Ground state of 5 logarithmic charges on the half-line x > −6 beside 2 fixed charges

5 classical unit charges move on the half-line x > −6, with the pair energy −ln|x − x′|. Each also has the energy U(x) = x − 5 ln|x + 6| − (1/2) ln|x|, from a uniform field, a charge 5 fixed at −6 and a charge 1/2 fixed at 0. Find the lowest energy E₀, and how many charges lie on each side of 0.

Bounds, including the cost of any other n, are rounded outwards (lower ones down, upper ones up). Gaps come from the printed bounds.

With the order fixed, and the number n of charges left of 0, every term is convex, so the energy lies above its tangent plane and a stationary point is that sector's minimum. Following Stieltjes, let y = Π(x − x_i). The force on x_i from the other mobile charges is y″/(2y′), and must equal U′ = 1 − 5/(x + 6) − (1/2)/x. So (x² + 6x)y″ + (−2x² − x + 6)y′ vanishes at all 5 zeros of y, and is a multiple of y. The leading power fixes the factor as −10x + λ, with λ still free.

Moving −10xy to the left leaves a tridiagonal eigenvalue problem for λ:
1 ↦ 10x
x ↦ 8x² − x + 6
x² ↦ 6x³ + 24x
x³ ↦ 4x⁴ + 3x³ + 54x²
x⁴ ↦ 2x⁵ + 8x⁴ + 96x³
x⁵ ↦ 15x⁵ + 150x⁴
The leading minors of λ minus this matrix, by the three-term recursion, are
λ
λ² + λ − 60
λ³ + λ² − 252λ
λ⁴ − 2λ³ − 579λ² + 432λ + 19440
λ⁵ − 10λ⁴ − 947λ³ + 4680λ² + 112752λ − 155520
λ⁶ − 25λ⁵ − 1097λ⁴ + 19485λ³ + 216252λ² − 1976400λ − 3499200

The last has 6 real roots. Each gives a y with a different n, as isolating its zeros in interval arithmetic shows, so every sector is covered. Σx and E use the unrounded zeros.
λ | Σx | zeros | n | E, at least
−27.326 | 21.163 | 0.301, 1.477, 3.391, 6.074, 9.92 | 0 | −51.6716
−12.784 | 13.892 | −3.219, 0.581, 2.418, 5.118, 8.993 | 1 | −55.7144
−1.548 | 8.274 | −3.65, −1.937, 1.45, 4.237, 8.175 | 2 | −57.229785
8.202 | 3.399 | −3.901, −2.462, −0.873, 3.28, 7.355 | 3 | −56.8478
21.147 | −3.074 | −4.144, −2.918, −1.596, −0.403, 5.987 | 4 | −54.3765
37.309 | −11.155 | −4.367, −3.31, −2.177, −1.068, −0.233 | 5 | −49.1248
Each sector attains its E, so −57.229785 ≤ E₀ ≤ −57.229784, with n = 2. Any other n costs at least 0.38 more. For n = 2, y ≈ x⁵ − 8.274x⁴ − 17.75x³ + 145.8x² + 91.59x − 355.0.

Cluster bounds, for comparison. Averaging over all subsets of m charges, E is 20/(m(m − 1)) times the mean energy of a subset in the weaker field tU, with t = (m − 1)/4. The same equation gives a subset's minimum. The last column is the gap per pair, relative to the unit coupling.
m | t | best positions | minimum | factor | lower bound | gap
2 | 1/4 | −2.956, 5.488 | −6.29185 | 10 | −62.919 | 57%
3 | 1/2 | −3.164, 1.683, 7.23 | −17.83074 | 10/3 | −59.436 | 22%
4 | 3/4 | −3.639, −1.58, 2.682, 7.341 | −34.92451 | 5/3 | −58.208 | 9.8%